Magnetization steps of spins 1 on a ring of 4 linked tetrahedra

All 16 sites have spin s = 1. H = Σ J Sᵢ·Sⱼ over 28 bonds:
J = 1 on the path 1–2–…–16, 1–3, 1–4, 1–16, 2–4, 5–7, 5–8, 6–8, 9–11, 9–12, 10–12, 13–15, 13–16, 14–16
Bound the lowest energy E(S) of each total spin. With M the total Sᶻ, which M are provably the ground state's in H − hM?

Bounds on E(S) are rounded outwards (lower ones down, upper ones up). Gaps, steps and percentages come from the printed numbers.

The polarized state has E(16) = 28×1 = 28. A magnon Σ uᵢS⁻ᵢ lowers this by ε if εuᵢ = Σⱼ J sⱼ(uᵢ − uⱼ). Here Σⱼ J sⱼ is 4 on {1,4,5,8,9,12,13,16} and 3 on {2,3,6,7,10,11,14,15}, which leads to ε(ε − 4)⁸(ε − 6)(ε² − 6ε + 2)²(ε² − 6ε + 4) = 0. The largest ε is 6. With each spin split into 2s spins 1/2, magnons are bosons whose hard cores and SᶻSᶻ repulsion (J > 0) only raise the energy, so E(16 − k) ≥ 28 − 6k, and ε is the saturation field. A mode with this ε has u = 1 on {1,5,9,13} and −1 on {4,8,12,16}, and 0 elsewhere.

For S = 8, split H − 2M into solvable pieces, whose minima add up to a lower bound. S(A) sums the spins on the sites A, and a ⊗ b → c gives the sizes of two spins and of their sum. M′ is a piece's own M:
  S₁·S₁₆ is least at 1 ⊗ 1 → 0: −2; likewise S₄·S₅, S₈·S₉ and S₁₂·S₁₃
  0.5 S(1,2,3,4)² − 2M′ is least at spin 1: 0.5×2 − 2×1 = −1; likewise S(5,6,7,8)², S(9,10,11,12)² and S(13,14,15,16)²
The pieces' fields total 2 on every site. Subtract the squares' s(s+1) terms, 16. The sum is −4×2 − 4×1 − 16 = −28, so at M = S, E(S) ≥ −28 + 2S.

A moment bound minimizes ⟨H⟩ requiring only ⟨O†O⟩ ≥ 0 for spin polynomials O of a given degree (at degree 3, scalars and vectors on connected sites), and that S² acts as S(S+1) in the moments used. From degree 2 it also uses two facts about a sector's lowest state: ⟨[H, Sᵢ·Sⱼ×Sₖ]⟩ = 0, and ⟨[O, [H, O]]⟩ ≥ 0 for O = Σ c Sᵢ·Sⱼ. At S = 8 the sizes are 13 (<0.1 s), 399 (0.8 s) and 1114 (2 s) moments. Certified bounds on E(S), with the pieces retuned for each S:
S | multiplets | magnons ≥ | pieces ≥ | degree 1 ≥ | degree 2 ≥ | degree 3 ≥ | trial ≤
15 | 15 | 22.000 | 22.000 | 8.182 | 21.668 | 21.999 | 22.000
14 | 120 | 16.000 | 16.000 | 3.512 | 15.822 | 16.194 | 16.241
13 | 664 | 10.000 | 10.000 | −0.658 | 10.459 | 10.823 | 10.937
12 | 2820 | 4.000 | 4.000 | −4.328 | 5.575 | 5.951 | 6.109
11 | 9708 | −2.000 | 0.000 | −7.497 | 1.169 | 1.580 | 1.814
10 | 28,000 | −8.000 | −4.000 | −10.251 | −2.763 | −2.353 | −2.080
9 | 69,120 | −14.000 | −8.000 | −12.751 | −6.221 | −5.859 | −5.559
8 | 148,122 | −20.000 | −12.000 | −15.001 | −9.165 | −8.870 | −8.664
7 | 278,070 | −26.000 | −14.000 | −17.001 | −11.539 | −11.160 | −10.824
6 | 459,576 | −32.000 | −16.000 | −18.751 | −13.528 | −13.164 | −12.806
5 | 669,240 | −38.000 | −18.000 | −20.251 | −15.228 | −14.900 | −14.552
4 | 854,880 | −44.000 | −20.000 | −21.501 | −16.649 | −16.360 | −16.125
3 | 945,504 | −50.000 | −21.000 | −22.501 | −17.790 | −17.542 | −17.168
2 | 877,320 | −56.000 | −22.000 | −23.251 | −18.647 | −18.442 | −18.132
1 | 625,992 | −62.000 | −23.000 | −23.751 | −19.213 | −19.051 | −18.812
0 | 227,475 | −68.000 | −24.000 | −24.001 | −19.486 | −19.359 | −19.336

Relative to the spectrum's width, about 28 + 19.336 = 47.336, the worst gaps to the trial energies are 103% for magnons (at S = 0), 9.9% for pieces (at S = 0), 29% for degree 1 (at S = 15), 1.5% for degree 2 (at S = 6) and 0.79% for degree 3 (at S = 3).

M = S is lowest wherever its trial energy − hS is below the lower bound − hS′ of every other spin S′. That proves these steps below saturation:
  M = 0 between h = 0 and −19.051 + 19.336 = 0.285
  M = 8 between h = −8.664 + 11.16 = 2.496 and −5.859 + 8.664 = 2.805
  M = 12 between h = 6.109 − 1.58 = 4.529 and 10.823 − 6.109 = 4.714
  M = 13 between h = 10.937 − 5.951 = 4.986 and 16.194 − 10.937 = 5.257
  M = 14 between h = 16.241 − 10.823 = 5.418 and 22 − 16.241 = 5.759
  M = 15 between h = 22 − 16.194 = 5.806 and 28 − 22 = 6
The widest of these, at 7/8 of the full M, spans 5.7% of the saturation field. The table leaves M = 1, 2, 3, 4, 5, 6, 7, 9, 10 and 11 undecided.